Effective mass along ∇z from the ground state's density, in a body-centred orthorhombic lattice with space group Ibca

In the infinite continuum, H = −∇² + (∇²√ρ)/√ρ has ground state √ρ, where

ρ = 1 − 0.6 C₁ + 0.7 C₂
C₁ = sin x sin 2y cos z
C₂ = sin 2x cos y sin z

The coordinates are the phases of the reciprocal basis vectors, in which ∇² = ∂x² + 0.75∂y² + 1.25∂z². For small k along ∇z the lowest band is φ|k|². Bound φ = m/m*, which is also a mean-field condensate's superfluid fraction at this density.

Bounds are rounded outwards (lower ones down, upper ones up). Percentages come from the printed numbers.

For periodic u, the state √ρ exp(iκ(z + u)) has energy κ²J, where J = ⟨ρ|∇(z + u)|²⟩ is a mean over the cell. The best u is exact to order κ², so φ = min J/1.25. Subdividing the cell proves 0.28 ≤ ρ ≤ 1.72, so φ ≥ 0.28. By Cauchy–Schwarz, any conserved current also gives a lower bound. A uniform one gives φ ≥ 1/⟨1/ρ⟩ ≥ 0.86, and straight streamlines (Leggett) the mean of each line's harmonic mean, φ ≥ 0.87. At fixed z, ρ averages to 1, so no u(z) improves on φ ≤ 1.

Any u has a residual r = ∇·ρ∇(z + u), and correcting it would lower J by exactly ⟨r (−∇·ρ∇)⁻¹ r⟩. Replacing ρ there by its extremes puts the minimum between J − R/0.28 and J − R/1.72, where R = ⟨r (−∇²)⁻¹ r⟩. These 17 waves are needed, with −∇²f = tf:

wave | t | mean square
f₁ = sin x sin 2y sin z | 5.25 | 1/8
f₂ = sin 2x cos y cos z | 6 | 1/8
f₃ = cos x sin y | 1.75 | 1/4
f₄ = sin 2z | 5 | 1/2
f₅ = cos x sin y cos 2z | 6.75 | 1/8
f₆ = cos x sin 3y | 7.75 | 1/4
f₇ = cos 2y sin 2z | 8 | 1/4
f₈ = cos 2x sin 2z | 9 | 1/4
f₉ = cos 3x sin y | 9.75 | 1/4
f₁₀ = cos x sin 3y cos 2z | 12.75 | 1/8
f₁₁ = cos 3x sin y cos 2z | 14.75 | 1/8
f₁₂ = cos 3x sin 3y | 15.75 | 1/4
f₁₃ = cos 4y sin 2z | 17 | 1/4
f₁₄ = cos 3x sin 3y cos 2z | 20.75 | 1/8
f₁₅ = cos 4x sin 2z | 21 | 1/4
f₁₆ = cos 2x cos 4y sin 2z | 21 | 1/8
f₁₇ = cos 4x cos 2y sin 2z | 24 | 1/8

∇z·∇C₁ = −1.25 f₁ and ∇z·∇C₂ = 1.25 f₂. So u = 0 has r = 0.75 f₁ + 0.875 f₂ and R = 0.75²×(1/8)/5.25 + 0.875²×(1/8)/6 ≈ 0.029343, giving 0.916 ≤ φ ≤ 0.987. Next vary u in f₁ and f₂.

−∇·(C₁∇f₁) = (5/16) f₄ − (9/16) f₈ − (17/16) f₁₃ + (21/16) f₁₆
−∇·(C₂∇f₁) = (1/16) f₃ − (3/8) f₅ + (7/16) f₆ − (9/16) f₉ − (3/4) f₁₀ + (7/8) f₁₁ − (15/16) f₁₂ + (5/4) f₁₄
−∇·(C₁∇f₂) = (5/32) f₃ + (15/32) f₅ + (17/32) f₆ − (21/32) f₉ + (27/32) f₁₀ − (31/32) f₁₁ − (33/32) f₁₂ − (43/32) f₁₄
−∇·(C₂∇f₂) = (5/16) f₄ + (1/2) f₇ − (21/16) f₁₅ − (3/2) f₁₇

With coefficients c₁ and c₂, J = 1.25 − 0.1875 c₁ − 0.21875 c₂ + 0.65625 c₁² + 0.75 c₂². Near its minimum, u = 0.14 f₁ + 0.15 f₂ has J ≈ 1.22068 and
r = 0.015 f₁ − 0.025 f₂ + 0.0079375 f₃ − 0.0065625 f₄ + 0.0789375 f₅ + 0.0049375 f₆ − 0.0525 f₇ − 0.04725 f₈ − 0.0039375 f₉ + 0.1494375 f₁₀ − 0.1729375 f₁₁ − 0.0009375 f₁₂ − 0.08925 f₁₃ − 0.2434375 f₁₄ + 0.1378125 f₁₅ + 0.11025 f₁₆ + 0.1575 f₁₇.
Then R ≈ 0.00167 (its largest parts being 21% from f₁₄, 15% from f₁₁ and 14% from f₁₅), so 0.9717 ≤ φ ≤ 0.9758. The best u has the symmetry of ∇z·∇ρ, and all such waves up to a cutoff give:

symmetrized waves in u | J/1.25 ≤ | φ ≥ | φ ≤ | width/(1 − φ) | time
4 with t ≤ 6 | 0.9766 | 0.9718 | 0.9758 | 16% | 0.9 ms
9 with t ≤ 9.75 | 0.9764 | 0.9723 | 0.9757 | 14% | 0.8 ms
20 with t ≤ 18 | 0.9759 | 0.9733 | 0.9755 | 8.8% | 0.9 ms
44 with t ≤ 29.75 | 0.97507 | 0.97479 | 0.97502 | 0.92% | 1 ms
97 with t ≤ 50.75 | 0.974977 | 0.974938 | 0.974971 | 0.13% | 2 ms
214 with t ≤ 85.25 | 0.9749643 | 0.9749596 | 0.9749635 | 0.016% | 4 ms
471 with t ≤ 144.25 | 0.97496257 | 0.97496231 | 0.97496253 | 0.00088% | 11 ms

So 1.02568044 ≤ m*/m ≤ 1.02568068. Second order in ρ − 1 gives 1 − 0.029343/1.25, which is provably too high, by about 6.2% of 1 − φ. Along ∇x, φ lies in [0.9465, 0.9466], so that direction is heavier. Along ∇y, φ lies in [0.9644, 0.9645], so that direction is heavier.

Changing the modulation gives:

ρ | second order | certified φ
1 − 0.3 C₁ + 0.35 C₂ | 0.9941 | [0.9940, 0.9941]
1 + 0.7 C₂ | 0.9872 | [0.9867, 0.9868]
1 − 0.6 C₁ | 0.9893 | [0.9889, 0.9890]